Electrons at fillings 1/4, 4/11 and 3/5 of the n = 3 Landau level, with Yukawa repulsion

Spin-polarized electrons on the infinite plane are confined to the n = 3 Landau level, with ν particles per flux quantum. Lengths are in magnetic lengths ℓ, and energies in e²/ℓ. The pair potential is v(r) = exp(−r)/r, with transform v̂(k) = 2π/√(k² + 1). The level's form factor is F = 1 − (3/2)x + (3/8)x² − (1/48)x³, with x = k². We bound ε, the least interaction energy per particle less the uniform mean field, in this projected model.

Bounds are rounded outwards: lower ones and their terms down, and upper ones (the trial states' energies) up. Gaps and percentages come from the printed numbers.

The guiding centres Rⱼ have a structure factor s = ⟨|Σⱼ exp(ik·Rⱼ)|²⟩/N ≥ 0, averaged over angles and without the mean density's peak. Write x = k² and [f] = ∫s f exp(−x/2) dx. A particle has on average aₘ = 2ν − 2(−1)ᵐ + [Lₘ] ≥ 0 partners of relative angular momentum m, with Laguerre's Lₘ(x). The statistics make aₘ = 0 for even m. Pairs of holes can't be negative in number either, so aₘ ≥ 8 − 4/ν for odd m. With U = (1 − (3/2)x + (3/8)x² − (1/48)x³)² v̂/(4π), ε = ε₀ + [U]/2, where ε₀ = −½∫U exp(−x/2) dx = −0.1835991, rounded down. Since s ≥ 0, any W ≤ U has [W] ≤ [U]. A certificate is a W whose moment the constraints bound from below. Interval arithmetic proves each inequality for all x > 0.

Those are the pair constraints. For three-fermion operators O, ⟨O†O + OO†⟩ ≥ 0 gives matrix conditions on the same unknowns. T2 is for a pair with odd m and a hole with angular momentum j about it, up to some m + j. Its diagonal is aₘ/4 + [ψ] ≥ 1, where ψ = 2(i!/(i + l)!) xˡ Lᵢ⁽ˡ⁾(x)² exp(−x/2), i = min(m, j) and l = |m − j|. T1 is for three particles, up to some total angular momentum, and starts with 3a₁ + a₃ ≥ 16 − 16/(3ν).

ν = 1/4.
W = 0.0575L₀ + 0.029L₂ + 0.005L₃ + 0.0282L₄ + 0.0122L₅ + 0.0438L₆ + 0.0078L₇ = 0.1835 − 0.5642x + 1.156x²/2 − 1.3888x³/6 + 1.0192x⁴/24 − 0.4388x⁵/120 + 0.0984x⁶/720 − 0.0078x⁷/5040 ≤ U

x | 0.5 | 0.9 | 2 | 4.4 | 7 | 10.2 | 15
U | 0.0475 | 0.0014 | 0.1283 | 0.0028 | 0.5286 | 1.015 | 6.915
W | 0.0195 | 0.0009 | 0.0864 | 0.0026 | 0.4721 | 1.008 | 5.958

So [W] = 0.267 − 0.367ν + 0.005a₃ + 0.0122a₅ + 0.0078a₇, and ε ≥ −0.18360 + 0.08762 = −0.09598.

ν = 4/11. Use T2 for m = 5 and j = 4, with ψ = (2/5)x(5 − 10x + 5x² − (5/6)x³ + (1/24)x⁴)² exp(−x/2). The optimum with pair constraints alone violates it, with a₅/4 + [ψ] = 0.712.
W = 0.0434L₀ + 0.0268L₂ + 0.021L₄ + 0.006475L₅ + 0.0392L₆ + 0.0048L₇ + 0.0059ψ = 0.141675 − 0.438775x + 0.90635x²/2 − 1.10075x³/6 + 0.809375x⁴/24 − 0.342475x⁵/120 + 0.0728x⁶/720 − 0.0048x⁷/5040 + 0.0059ψ ≤ U

x | 0.5 | 0.9 | 2 | 4.7 | 7 | 10.3 | 15
U | 0.0475 | 0.0014 | 0.1283 | 0.0010 | 0.5286 | 0.9814 | 6.915
W | 0.0159 | 0.0010 | 0.0655 | 0.0007 | 0.4824 | 0.9747 | 6.900

So [W] = 0.24415 − 0.28335ν + 0.005a₅ + 0.0048a₇ + 0.0059(a₅/4 + [ψ] − 1), and ε ≥ −0.18360 + 0.07055 = −0.11305.

ν = 3/5. Use T2 for m = 5 and j = 4, with ψ = (2/5)x(5 − 10x + 5x² − (5/6)x³ + (1/24)x⁴)² exp(−x/2). The optimum with pair constraints alone violates it, with a₅/4 + [ψ] = 0.715.
W = 0.0433L₀ + 0.0267L₂ + 0.0209L₄ + 0.006525L₅ + 0.0391L₆ + 0.0047L₇ + 0.0061ψ = 0.141225 − 0.437125x + 0.90255x²/2 − 1.09535x³/6 + 0.804525x⁴/24 − 0.339825x⁵/120 + 0.072x⁶/720 − 0.0047x⁷/5040 + 0.0061ψ ≤ U

x | 0.5 | 0.9 | 2 | 4.7 | 7 | 10.2 | 15
U | 0.0475 | 0.0014 | 0.1283 | 0.0010 | 0.5286 | 1.015 | 6.915
W | 0.0159 | 0.0010 | 0.0654 | 0.0008 | 0.4812 | 1.010 | 6.858

So [W] ≥ 0.08711 + 0.005(a₅ − 4/3) + 0.0047(a₇ − 4/3) + 0.0061(a₅/4 + [ψ] − 1), and ε ≥ −0.18360 + 0.04355 = −0.14005.

Upper bounds come from Hartree–Fock states. Uniform occupation gives νε₀, and each density wave adds its direct energy less its exchange. Laughlin's 1/p state has aₘ = 0 for m < p, so its energy is at most the largest that the constraints then allow. Two crystals that converged poorly are left out.

State | ν = 1/4 | ν = 4/11 | ν = 3/5
uniform occupation | −0.0458 | −0.0667 | −0.1101
stripes | −0.0729 (period 6.9) | −0.0939 (period 7.1) | −0.1277 (period 7.2)
triangular crystal of 2-particle bubbles | −0.0776 | −0.0829 | −0.1182 (of holes)
triangular crystal of 3-particle bubbles | −0.0765 | −0.0949 | −0.1265 (of holes)
triangular crystal of 4-particle bubbles | −0.0636 | −0.0947 | −0.1279 (of holes)
Laughlin fluid | −0.0077 (1/3 with quasiholes) | – | –
triangular Wigner crystal | – | −0.0739 | −0.1160 (of holes)
triangular crystal of 5-particle bubbles | – | −0.0881 | −0.1252 (of holes)
domains of Laughlin's 1/3 and 2/3 | – | −0.0480 | −0.0942

Optimized lower bounds follow, first from the pair constraints up to a given m, and last with one group of them left out.

Constraints | ν = 1/4 | ν = 4/11 | ν = 3/5 | Time
s ≥ 0 alone | −0.1836 | −0.1836 | −0.1836 | –
m ≤ 1 | −0.1836 | −0.1836 | −0.1836 | 0.04 s
m ≤ 3 | −0.1836 | −0.1836 | −0.1836 | 0.04 s
m ≤ 5 | −0.1836 | −0.1836 | −0.1836 | 0.04 s
m ≤ 7 | −0.0958 | −0.1138 | −0.1406 | 0.07 s
m ≤ 11 | −0.0906 | −0.1127 | −0.1401 | 0.09 s
m ≤ 15 | −0.0905 | −0.1126 | −0.1401 | 0.1 s
m ≤ 19 | −0.0904 | −0.1126 | −0.1401 | 0.1 s
pairs and T1 to 15 | −0.0904 | −0.1117 | −0.1372 | 0.3 s
pairs and T2 to 4 | −0.0904 | −0.1123 | −0.1401 | 0.2 s
pairs and T2 to 10 | −0.0889 | −0.1069 | −0.1356 | 0.5 s
pairs and T1 to 15 and T2 to 16 | −0.0884 | −0.1058 | −0.1347 | 1.4 s
m ≤ 19 without the statistics' zeros | −0.0905 | −0.1127 | −0.1401 | –
m ≤ 19 without aₘ ≥ 0 | −0.1069 | −0.1185 | −0.1401 | –
m ≤ 19 without hole pairs | – | – | −0.1427 | –

With gaps relative to the best trial state's gain over uniform occupation:
At ν = 1/4, −0.0884 ≤ ε ≤ −0.0776 (34%); T1 and T2 close 16% of the gap that pairs leave.
At ν = 4/11, −0.1058 ≤ ε ≤ −0.0949 (39%); T1 and T2 close 38% of the gap that pairs leave.
At ν = 3/5, −0.1347 ≤ ε ≤ −0.1279 (38%); T1 and T2 close 44% of the gap that pairs leave.

The first amplitudes at the relaxations' optima are uncertified, and 0 means under 0.0005.

m | 1 | 3 | 5 | 7
pseudopotential Vₘ | 0.0392 | 0.0363 | 0.0391 | 0.0266
ν = 1/4: aₘ with pair constraints | 1.06 | 0 | 0 | 0
with T1 and T2 | 1.20 | 0 | 0 | 0
in the best trial state | 1.00 | 0.05 | 0.28 | 0.75
ν = 4/11: aₘ with pair constraints | 2.03 | 0.29 | 0 | 0
with T1 and T2 | 1.57 | 0.95 | 0.27 | 0.02
in the best trial state | 1.52 | 0.70 | 0.70 | 1.21
ν = 3/5: aₘ with pair constraints | 2.69 | 1.87 | 1.33 | 1.33
with T1 and T2 | 2.47 | 2.09 | 1.66 | 1.50
in the best trial state | 2.55 | 2.03 | 1.93 | 2.02